Three-index conditions on a few orbitals: formylallene (C₄H₄O), (8e, 8o)

The model geometry is Cs, with these bond lengths in Å: C1–C2 1.29; C2–C3 1.31; C3–C4 1.47; C4–O 1.20; C1–H1, C1–H2 1.08; C3–H3 1.08; C4–H4 1.11. Angles: C1–C2–C3 180°, C2–C3–C4 121°, O–C4–C3 124°, H3–C3–C4 116°, H4–C4–C3 114°, H1–C1–C2 122°. Dihedrals: H1–C1–C3–C4 90°, C2–C3–C4–O 180°, H3–C3–C4–O 0°, H4–C4–C3–C2 0°. H is the Coulomb Hamiltonian of 8 electrons in the 8 natural orbitals of a ¹A′ CASSCF/def2-SVP solution, with 14 inner orbitals (13 a′, 1 a″) kept full. This finite model is defined by its integrals in double precision, and its lower bounds say nothing about the continuum.

Orbitals (Cs labels; main atomic weights):
1 (a′): σ(C3–C4); C3 2p 40%, C4 2p 33%
2 (a″): π(C–C, C–O); C3 2p 32%, C4 2p 28%, O 2p 21%
3 (a′): π(C1–C2); C1 2p 52%, C2 2p 47%
4 (a″): π(C2–C3, C4–O); O 2p 42%, C2 2p 24%, C3 2p 20%
5 (a″): π*(C2–C3, C4–O); C2/C4 2p 61%, O 2p 25%
6 (a′): π*(C1–C2); C2 2p 48%, C1 2p 48%
7 (a″): π*(C–C, C–O); C3 2p 36%, C4 2p 30%, C2 2p 21%
8 (a′): σ*(C3–C4); C3 2p 30%, C4 2p 25%, C4 2s 21%

The determinant Φ with occupations |22220000⟩ lies at −228.4141 hartree. E is H's lowest singlet eigenvalue, in millihartree (mEh) from there, and −E will be called the correlation energy. On which orbitals must T1 and T2′ be imposed to mend the DQG lower bound?

Energy bounds are rounded outwards (lower ones down, upper ones up). The gaps and percentages that follow come from the printed numbers.

⟨H⟩ is linear in the one- and two-electron density matrices (the moments), so its minimum under conditions that every state obeys is a lower bound, here certified in interval arithmetic. The minimizing moments are called the optimum. With annihilators a, occupations n = a†a and their total N, ⟨B†B⟩ ≥ 0 for any linear combination B of monomials aa (D), a†a† (Q) or a†a (G). For aaa (T1) or a†aa (T2), the three-electron terms cancel in ⟨B†B + BB†⟩ ≥ 0. T2′ is ⟨B†B + CC†⟩ ≥ 0, where C is of type a†aa and B adds single annihilators to it. The moments are spin-invariant, and obey the sum rules ⟨X(N − 8)⟩ = ⟨XS_z⟩ = 0 for X = 1 or a†a.

Full CI (900 ¹A′ functions) gives a state Ψ with the leading weights |22220000⟩ 0.882, |22020200⟩ 0.033, |21211010⟩ 0.027, |22202000⟩ 0.024, |20222000⟩ 0.0067, |02220002⟩ 0.0050 and occupations 1.982, 1.941, 1.926, 1.906, 0.099, 0.075, 0.054, 0.017. Ψ proves E ≤ −110.288 and is numerically exact, so a lower bound's gap to that is its own slack. DQG gives E ≥ −123.24 in 0.5 s, a gap of 12.952 mEh, or 12% of the correlation energy.

Restricted to k orbitals, T1 and T2′ are matrices with one row for each operator, or k(2k² − k + 1) spin-adapted rows. The DQG optimum, with (uncertified) occupations 1.976, 1.938, 1.920, 1.896, 0.108, 0.079, 0.060, 0.023, violates them by over 10⁻⁵ on 11 of the 28 pairs, 50 of the 56 triples and 70 of the 70 quadruples of orbitals. An eigenvalue is the least value of a condition's mean square over B with coefficients of norm 1. Each line below adds the conditions on one of the most violated sets to DQG, or on all sets of a size at once, as separate matrices.
orbitals | rows | lowest eigenvalue | E ≥ | DQG gap closed
{2,8} | 14 | −0.0030 | −123.20 | 0.3%
{2,6} | 14 | −0.0028 | −123.22 | 0.2%
{1,3,6} | 48 | −0.010 | −122.62 | 4.8%
{2,7,8} | 48 | −0.0041 | −123.17 | 0.5%
{1,2,7} | 48 | −0.0038 | −123.16 | 0.6%
{1,3,5,6} | 116 | −0.011 | −122.52 | 5.6%
{1,2,3,6} | 116 | −0.011 | −122.53 | 5.5%
{1,3,6,8} | 116 | −0.011 | −122.00 | 9.6%
{1,3,6,7} | 116 | −0.011 | −122.47 | 5.9%
all pairs | 392 | – | −123.10 | 1.1%
all triples | 2688 | – | −121.65 | 12%
all quadruples | 8120 | – | −118.17 | 39%

Now grow the best of those quadruples, 1 [σ(C3–C4)], 3 [π(C1–C2)], 6 [π*(C1–C2)] and 8 [σ*(C3–C4)], by adding each time the orbital that exposes the lowest eigenvalue. The DQG optimum violates T1 on the set. Take B₁ = a₃↓a₃↑a₁↑ and B₂ = a₆↓a₆↑a₁↑ (braces are anticommutators).
rounded mean of | Ψ | DQG
{B₁†, B₁} = n₁↑n₃↑n₃↓ + (1−n₁↑)(1−n₃↑)(1−n₃↓) = 1 − n₁↑ − n₃↑ − n₃↓ + n₁↑n₃↑ + n₁↑n₃↓ + n₃↑n₃↓ | 0.953 | 0.964
{B₂†, B₂} = n₁↑n₆↑n₆↓ + (1−n₁↑)(1−n₆↑)(1−n₆↓) | 0.043 | 0.034
{B₁†, B₂} = [n₁↑ + (1−n₁↑)]a†₃↑a†₃↓a₆↓a₆↑ = a†₃↑a†₃↓a₆↓a₆↑ | −0.185 | −0.190
In the last column the cross term's size exceeds the Cauchy–Schwarz limit √(0.964×0.034) = 0.181. For B = B₁ + 5B₂, ⟨B†B + BB†⟩ = 0.964 + 25×0.034 − 10×0.190 = −0.086, against 0.178 in Ψ.
The DQG optimum violates T2′ on the set. Take B₁ = a†₆↓a₃↓a₁↑ and B₂ = a†₃↑a₆↑a₁↑.
rounded mean of | Ψ | DQG
{B₁†, B₁} = n₁↑n₃↓(1−n₆↓) + (1−n₁↑)(1−n₃↓)n₆↓ = n₆↓ + n₁↑n₃↓ − n₁↑n₆↓ − n₃↓n₆↓ | 0.954 | 0.963
{B₂†, B₂} = n₁↑(1−n₃↑)n₆↑ + (1−n₁↑)n₃↑(1−n₆↑) | 0.044 | 0.033
{B₁†, B₂} = [n₁↑ + (1−n₁↑)]a†₃↑a†₃↓a₆↓a₆↑ = a†₃↑a†₃↓a₆↓a₆↑ | −0.185 | −0.190
In the last column the cross term's size exceeds the Cauchy–Schwarz limit √(0.963×0.033) = 0.178. For B = B₁ + 5B₂, ⟨B†B + BB†⟩ = 0.963 + 25×0.033 − 10×0.190 = −0.112, against 0.204 in Ψ. With 116 rows on {1,3,6,8} (0.7 s), E ≥ −122.00: 9.6% of the DQG gap is closed.

Adding orbital 2, 4, 5 or 7 would expose an eigenvalue of −0.0035, −0.0030, −0.0033 or −0.0041, so 7 [π*(C–C, C–O)] is next. The previous optimum violates T1 on the enlarged set. Take B₁ = a₈↑a₇↓a₁↑ and B₂ = a₈↑a₇↑a₁↓.
rounded mean of | Ψ | optimum
{B₁†, B₁} = n₁↑n₇↓n₈↑ + (1−n₁↑)(1−n₇↓)(1−n₈↑) = 1 − n₁↑ − n₇↓ − n₈↑ + n₁↑n₇↓ + n₁↑n₈↑ + n₇↓n₈↑ | 0.0015 | −0.0002
{B₂†, B₂} = n₁↓n₇↑n₈↑ + (1−n₁↓)(1−n₇↑)(1−n₈↑) | 0.0018 | −0.0004
{B₁†, B₂} = [n₈↑ + (1−n₈↑)]a†₁↑a†₇↓a₇↑a₁↓ = a†₁↑a†₇↓a₇↑a₁↓ | 0.0005 | 0.0024
The last column's −0.0004 for B₂ is already impossible, and the cross term makes it worse. For B = B₁ − B₂, ⟨B†B + BB†⟩ = −0.0002 − 0.0004 − 2×0.0024 = −0.0054, against 0.0023 in Ψ.
The previous optimum violates T2′ on the enlarged set. Take B₁ = a†₇↑a₈↑a₁↑ and B₂ = a†₇↓a₈↑a₁↓.
rounded mean of | Ψ | optimum
{B₁†, B₁} = n₁↑(1−n₇↑)n₈↑ + (1−n₁↑)n₇↑(1−n₈↑) = n₇↑ − n₁↑n₇↑ + n₁↑n₈↑ − n₇↑n₈↑ | 0.0011 | 0.0014
{B₂†, B₂} = n₁↓(1−n₇↓)n₈↑ + (1−n₁↓)n₇↓(1−n₈↑) | 0.0013 | 0.0012
{B₁†, B₂} = −[n₈↑ + (1−n₈↑)]a†₁↑a†₇↓a₇↑a₁↓ = −a†₁↑a†₇↓a₇↑a₁↓ | −0.0005 | −0.0024
In the last column the cross term's size exceeds the Cauchy–Schwarz limit √(0.0014×0.0012) = 0.0013. For B = B₁ + B₂, ⟨B†B + BB†⟩ = 0.0014 + 0.0012 − 2×0.0024 = −0.0022, against 0.0014 in Ψ. With 230 rows on {1,3,6,7,8} (0.7 s), E ≥ −121.73: 12% of the DQG gap is closed.

Adding orbital 2, 4 or 5 would expose an eigenvalue of −0.0061, −0.0044 or −0.0063, so 5 [π*(C2–C3, C4–O)] is next. The previous optimum violates T1 on the enlarged set. Take B₁ = a₈↑a₅↓a₅↑ and B₂ = a₈↑a₁↓a₁↑.
rounded mean of | Ψ | optimum
{B₁†, B₁} = n₅↑n₅↓n₈↑ + (1−n₅↑)(1−n₅↓)(1−n₈↑) = 1 − n₅↑ − n₅↓ − n₈↑ + n₅↑n₅↓ + n₅↑n₈↑ + n₅↓n₈↑ | 0.9272 | 0.9337
{B₂†, B₂} = n₁↑n₁↓n₈↑ + (1−n₁↑)(1−n₁↓)(1−n₈↑) | 0.0007 | 0.0005
{B₁†, B₂} = [n₈↑ + (1−n₈↑)]a†₅↑a†₅↓a₁↓a₁↑ = a†₅↑a†₅↓a₁↓a₁↑ | −0.0134 | −0.0341
In the last column the cross term's size exceeds the Cauchy–Schwarz limit √(0.9337×0.0005) = 0.0216. For B = B₁ + 19B₂, ⟨B†B + BB†⟩ = 0.9337 + 361×0.0005 − 38×0.0341 = −0.1816, against 0.6707 in Ψ.
The previous optimum violates T2′ on the enlarged set. Take B₁ = a†₁↓a₈↑a₅↓ and B₂ = a†₅↑a₈↑a₁↑.
rounded mean of | Ψ | optimum
{B₁†, B₁} = (1−n₁↓)n₅↓n₈↑ + n₁↓(1−n₅↓)(1−n₈↑) = n₁↓ − n₁↓n₅↓ − n₁↓n₈↑ + n₅↓n₈↑ | 0.9414 | 0.9422
{B₂†, B₂} = n₁↑(1−n₅↑)n₈↑ + (1−n₁↑)n₅↑(1−n₈↑) | 0.0014 | 0.0007
{B₁†, B₂} = [n₈↑ + (1−n₈↑)]a†₅↑a†₅↓a₁↓a₁↑ = a†₅↑a†₅↓a₁↓a₁↑ | −0.0134 | −0.0341
In the last column the cross term's size exceeds the Cauchy–Schwarz limit √(0.9422×0.0007) = 0.0257. For B = B₁ + 20B₂, ⟨B†B + BB†⟩ = 0.9422 + 400×0.0007 − 40×0.0341 = −0.1418, against 0.9654 in Ψ. With 402 rows on {1,3,5,6,7,8} (1.1 s), E ≥ −120.40: 22% of the DQG gap is closed.

Adding orbital 2 or 4 would expose an eigenvalue of −0.010 or −0.0085, so 2 [π(C–C, C–O)] is next. With 644 rows on {1,2,3,5,6,7,8} (3.2 s), E ≥ −116.25: 54% of the DQG gap is closed.

Orbital 4 [π(C2–C3, C4–O)] comes last. With 968 rows on {1,2,3,4,5,6,7,8} (7.1 s), E ≥ −110.623: 97% of the DQG gap is closed, and 0.335 mEh (0.30% of the correlation energy) is left.

So 7 of the 8 orbitals, with 67% of the rows, bring 55% of what all 8 gain.